Barta and Temple with polynomials for a quadratic-plus-quartic potential in a box

(a) A particle in the interval |x| < 1, with ψ = 0 on the boundary, has H = −d²/dx² + V with V = 2x⁴ − 8x² (ħ²/2m = 1). E₀ is its lowest energy. Enclose E₀.
(b) As in (a), with V = 20x⁴ − 8x².

Bounds are rounded outwards (lower ones down, upper ones up), the second level without V is rounded down, and energy variances are rounded up. Gaps and percentages come from the rounded numbers as printed.

(a) The ground state has no node, so work among even states. By symmetry all formulas are written for x > 0.

If ψ > 0 inside, Barta's inequality gives E₀ ≥ inf U, where U = Hψ/ψ.

For ψ = (1 − x²)(1 + x²/2) = 1 − x²/2 − x⁴/2, Hψ = 1 − 2x² + 6x⁴ + 3x⁶ − x⁸, and
  (1 − x)(1 + x)(2 + x²)(U − 7/8) = 1/4 − 25x²/8 + 103x⁴/8 + 6x⁶ − 2x⁸ = (625/64)(x² − 4/25)² + x⁶(6 − 2x²) + 199x⁴/64 ≥ 0
so E₀ ≥ 7/8 = 0.875.

For ψ = (1 − x²)(1 + 17x²/60 − 4x⁴/15) = 1 − 43x²/60 − 11x⁴/20 + 4x⁶/15, Hψ = 43/30 − 7x²/5 − 4x⁴/15 + 89x⁶/30 − 97x⁸/30 + 8x¹⁰/15, and
  (1 − x)(1 + x)(60 + 17x² − 16x⁴)(U − 277/200) = 29/10 − 4889x²/200 + 5941x⁴/200 + 3896x⁶/25 − 194x⁸ + 32x¹⁰ = (x² − 1/5)²[(1 − x²)[x²(746/5 − 32x²) + 1678/25] + 533/200] + 543/5000 + 929x²/5000 ≥ 0
so E₀ ≥ 277/200 = 1.385.

Without V the second level of this sector is 9π²/4 > 22. As
  V + 6 = 6 − 8x² + 2x⁴ = (1 − x²)(6 − 2x²) ≥ 0
H's second level is E₁ ≥ 22 − 6 = 16 = ρ. If E₁ ≥ ρ, then (H − E₀)(H − ρ) ≥ 0, so a state of mean energy η < ρ and variance σ² gives Temple's bounds η − σ²/(ρ − η) ≤ E₀ ≤ η.

For ψ = 1 − x², (H − 1)ψ = 1 − 7x² + 10x⁴ − 2x⁶. Averaging over the normalized measure, ⟨xⁿ⟩ = 1/(n + 1). Then
  ‖ψ‖² = ⟨1 − 2x² + x⁴⟩ = 1 − 2/3 + 1/5 = 8/15
  (ψ, (H − 1)ψ) = ⟨1 − 8x² + 17x⁴ − 12x⁶ + 2x⁸⟩ = 1 − 8/3 + 17/5 − 12/7 + 2/9 = 76/315
  ‖(H − 1)ψ‖² = ⟨1 − 14x² + 69x⁴ − 144x⁶ + 128x⁸ − 40x¹⁰ + 4x¹²⟩ = 1 − 14/3 + 69/5 − 144/7 + 128/9 − 40/11 + 4/13 = 20516/45045
so η = 1 + (76/315)/(8/15) = 61/42 and σ² = (20516/45045)/(8/15) − (19/42)² < 0.65. Thus E₀ ≥ 61/42 − 0.65/(16 − 61/42) = 6947/4935 > 1.407.

So 1.407 ≤ E₀ ≤ 1.453, a gap of 1.8% of the kinetic energy (2.53). Numerically (uncertified) E₀ ≈ 1.4417. On the same scale the lower bounds 0.875, 1.385 and 1.407 miss it by 22%, 2.2% and 1.4%, and the upper by 0.45%.

(b) For ψ = (1 − x²)(1 − x²/5) = 1 − 6x²/5 + x⁴/5, Hψ = 12/5 − 52x²/5 + 148x⁴/5 − 128x⁶/5 + 4x⁸, and
  (5 − x²)(U − 8/5) = 4 − 192x²/5 + 108x⁴ − 20x⁶ = (x² − 1/5)²(100 − 20x²) + 12x²/5 ≥ 0
so E₀ ≥ 8/5 = 1.6.

As
  V + 4/5 = 4/5 − 8x² + 20x⁴ = 20(x² − 1/5)² ≥ 0
H's second level is E₁ ≥ 22 − 4/5 > 21 = ρ.

For ψ = 1 − 5x²/4 + x⁴/4, (H − 2)ψ = 1/2 − 17x²/2 + 59x⁴/2 − 27x⁶ + 5x⁸. Averaging over the normalized measure, ⟨xⁿ⟩ = 1/(n + 1). Then
  ‖ψ‖² = ⟨1 − 5x²/2 + 33x⁴/16 − 5x⁶/8 + x⁸/16⟩ = 1 − 5/6 + 33/80 − 5/56 + 1/144 = 313/630
  (ψ, (H − 2)ψ) = ⟨1/2 − 73x²/8 + 161x⁴/4 − 66x⁶ + 369x⁸/8 − 13x¹⁰ + 5x¹²/4⟩ = 1/2 − 73/24 + 161/20 − 66/7 + 41/8 − 13/11 + 5/52 = 7153/60060
  ‖(H − 2)ψ‖² = ⟨1/4 − 17x²/2 + 407x⁴/4 − 1057x⁶/2 + 5337x⁸/4 − 1678x¹⁰ + 1024x¹² − 270x¹⁴ + 25x¹⁶⟩ = 1/4 − 17/6 + 407/20 − 151/2 + 593/4 − 1678/11 + 1024/13 − 18 + 25/17 = 30781/145860
so η = 2 + (7153/60060)/(313/630) = 200495/89518 and σ² = (30781/145860)/(313/630) − (21459/89518)² < 0.368. Thus E₀ ≥ 200495/89518 − 0.368/(21 − 200495/89518) > 2.2201.

So 2.2201 ≤ E₀ ≤ 2.2398, a gap of 0.79% of the kinetic energy (2.48). Numerically (uncertified) E₀ ≈ 2.23361. On the same scale the lower bounds 1.6000 and 2.2201 miss it by 26% and 0.54%, and the upper by 0.25%.